What does it cost to align the spins of Tc¹⁵⁺?

Tc¹⁵⁺ (nickel-like technetium) has 28 electrons and a fixed nucleus, with H = Σᵢ(−½∇ᵢ² − 43/rᵢ) + W (continuum, nonrelativistic, atomic units), where W sums 1/rᵢⱼ over 378 pairs. Bound the lowest energy E(S) at total spin S = 0, 2, 4, 6, 8, 9, 10, 13 and 14, and compare it with the ground state's, E₀.

Bounds, including those on the percentage cost of full polarization, are rounded outwards (lower ones down, upper ones up). Gaps and percentages come from the printed numbers.

The Hartree–Fock determinant [Ar] 3d¹⁰ ¹S gives E₀ ≤ −4125. A multiplet of spin S or more has a component with 14 + S electrons up and 14 − S down, which fill levels separately. Without W, shell n holds n² of each at −924.5/n²:

S | up, by shell | down, by shell | Σ 1/(2n²) | E(S) ≥
0 | 1 + 4 + 9 | 1 + 4 + 9 | 3 | −5547
2 | 1 + 4 + 9 + 2 | 1 + 4 + 7 | 425/144 | −5458
4 | 1 + 4 + 9 + 4 | 1 + 4 + 5 | 209/72 | −5368
6 | 1 + 4 + 9 + 6 | 1 + 4 + 3 | 137/48 | −5278
8 | 1 + 4 + 9 + 8 | 1 + 4 + 1 | 101/36 | −5188
9 | 1 + 4 + 9 + 9 | 1 + 4 | 89/32 | −5143
10 | 1 + 4 + 9 + 10 | 1 + 3 | 43/16 | −4970
13 | 1 + 4 + 9 + 13 | 1 | 77/32 | −4450
14 | 1 + 4 + 9 + 14 | 0 | 31/16 | −3583

This already excludes S = 14 for the ground state. Smearing the 28 electrons to Gaussians of width s lowers their repulsion, and their difference from a screening charge (charges q shaped like exp(−r²/a²)) has a positive Coulomb energy. Dropping that square gives Onsager's inequality W ≥ Σᵢu(rᵢ) − D, with u(r) = maxₛ[Σq erf(r/√(a² + s²))/r − 1/(√(2π)s)] and D = ΣΣqq′/√(π(a² + a′²)). That leaves independent electrons, whose lowest levels we add up. In −½∇² − 43/r + u with no condition on the spin, (q, a) = (1.7, 0.035), (5.6, 0.1), (10.6, 0.26), (10.1, 0.43) gives D ≤ 1274.33 and, per electron, the lower bounds 1s² −773.34, 2s² −121.98, 2p⁶ −114.61, 3s² −32.39, 3p⁶ −29.37, 3d¹⁰ −23.67, so E₀ ≥ −2956.00 − 1274.33 ≥ −4231.

Refitting the screening for each S, and taking a determinant of that spin, brackets each excitation energy:

S | determinant | E(S) ≤ | E(S) ≥ | E(S) − E₀
0 | [Ar] 3d¹⁰ | −4125 | −4231 | 0 to 106
2 | [Ar] 3d⁸ 4s 4p | −4105 | −4209 | 0 to 126
4 | [Ar] 3d⁶ 4s 4p³ | −4083 | −4183 | 0 to 148
6 | [Ne] 3s² 3p⁵ 3d⁵ 4s 4p³ 4d² | −4049 | −4145 | 0 to 182
8 | [Ne] 3s² 3p³ 3d⁵ 4s 4p³ 4d⁴ | −4009 | −4100 | 25 to 222
9 | [Ne] 3s 3p³ 3d⁵ 4s 4p³ 4d⁵ | −3985 | −4074 | 51 to 246
10 | 1s² 2s² 2p⁵ 3s 3p³ 3d⁵ 4s 4p³ 4d⁵ 4f | −3874 | −3957 | 168 to 357
13 | 1s² 2s 2p³ 3s 3p³ 3d⁵ 4s 4p³ 4d⁵ 4f⁴ | −3515 | −3579 | 546 to 716
14 | 1s 2s 2p³ 3s 3p³ 3d⁵ 4s 4p³ 4d⁵ 4f⁵ | −2724 | −2773 | 1352 to 1507

Here are the certificates for four of these rows. For S = 6, (q, a) = (1.7, 0.035), (6, 0.1), (11.7, 0.28), (8.5, 0.71) and D ≤ 1117.02 (the unrounded sum of self-energies near 32.9, 144, 195, 40.6 and cross terms near 109, 79.5, 22.9, 266, 80.3, 147). For S = 8, (q, a) = (1.7, 0.035), (5.8, 0.1), (10, 0.26), (10.4, 0.71) and D ≤ 1072.63 (the unrounded sum of self-energies near 32.9, 134, 153, 60.8 and cross terms near 105, 73.1, 28.1, 235, 94.9, 155). For S = 10, (q, a) = (1.7, 0.035), (5.1, 0.1), (9, 0.25), (12.1, 0.7) and D ≤ 999.40 (the unrounded sum of self-energies near 32.9, 104, 129, 83.4 and cross terms near 92.3, 68.4, 33.1, 192, 98.5, 165). For S = 14, (q, a) = (1.1, 0.048), (3.1, 0.11), (8.1, 0.26), (15.6, 0.65) and D ≤ 781.55 (the unrounded sum of self-energies near 10.1, 34.9, 101, 149 and cross terms near 32.1, 38.0, 29.7, 100, 82.8, 204). Lower bounds on the filled levels:

subshell | S = 6 | S = 8 | S = 10 | S = 14
1s | 1↑ 1↓ −780.86 | 1↑ 1↓ −783.70 | 1↑ 1↓ −790.75 | 1↑ −826.38
2s | 1↑ 1↓ −129.52 | 1↑ 1↓ −131.80 | 1↑ 1↓ −136.13 | 1↑ −151.81
2p | 3↑ 3↓ −122.24 | 3↑ 3↓ −124.62 | 3↑ 2↓ −129.45 | 3↑ −147.88
3s | 1↑ 1↓ −37.13 | 1↑ 1↓ −38.53 | 1↑ −40.28 | 1↑ −45.10
3p | 3↑ 2↓ −34.25 | 3↑ −35.70 | 3↑ −37.58 | 3↑ −43.01
3d | 5↑ −29.05 | 5↑ −30.63 | 5↑ −32.75 | 5↑ −38.85
4s | 1↑ −15.35 | 1↑ −15.82 | 1↑ −16.34 | 1↑ −17.57
4p | 3↑ −14.23 | 3↑ −14.69 | 3↑ −15.23 | 3↑ −16.58
4d | 2↑ −12.28 | 4↑ −12.76 | 5↑ −13.31 | 5↑ −14.66
4f | empty | empty | 1↑ −11.11 | 5↑ −12.04

So E(6) ≥ −3027.56 − 1117.02 ≥ −4145, E(8) ≥ −3026.96 − 1072.63 ≥ −4100, E(10) ≥ −2957.47 − 999.40 ≥ −3957 and E(14) ≥ −1991.02 − 781.55 ≥ −2773. As −4100 > −4125, every ground state of Tc¹⁵⁺ has S ≤ 7. S = 6 is not excluded: its determinant is 76 above the best one, but its gap is 96. Between neighbouring rows the bounds prove E(9) < E(10), E(10) < E(13) and E(13) < E(14).

Each gap, split by evaluating the steps in the determinant, against its exchange energy X (uncertified):

S | gap | smearing loss | dropped square | the rest | X | gap/X
0 | 106 | 47 | 57 | 2 | 115 | 0.92
2 | 104 | 45 | 56 | 3 | 112 | 0.93
4 | 100 | 44 | 54 | 2 | 110 | 0.91
6 | 96 | 42 | 52 | 2 | 108 | 0.89
8 | 91 | 39 | 50 | 2 | 107 | 0.85
9 | 89 | 38 | 48 | 3 | 108 | 0.82
10 | 83 | 36 | 46 | 1 | 104 | 0.80
13 | 64 | 27 | 36 | 1 | 98.7 | 0.65
14 | 49 | 18 | 30 | 1 | 89.2 | 0.55

From S = 0 to 14 the antiparallel pairs, which no Fermi hole keeps apart, go from 196 to 0, and the smearing loss from 41% to 20% of X. Full polarization costs between 32.7% and 35.7% of the total binding energy.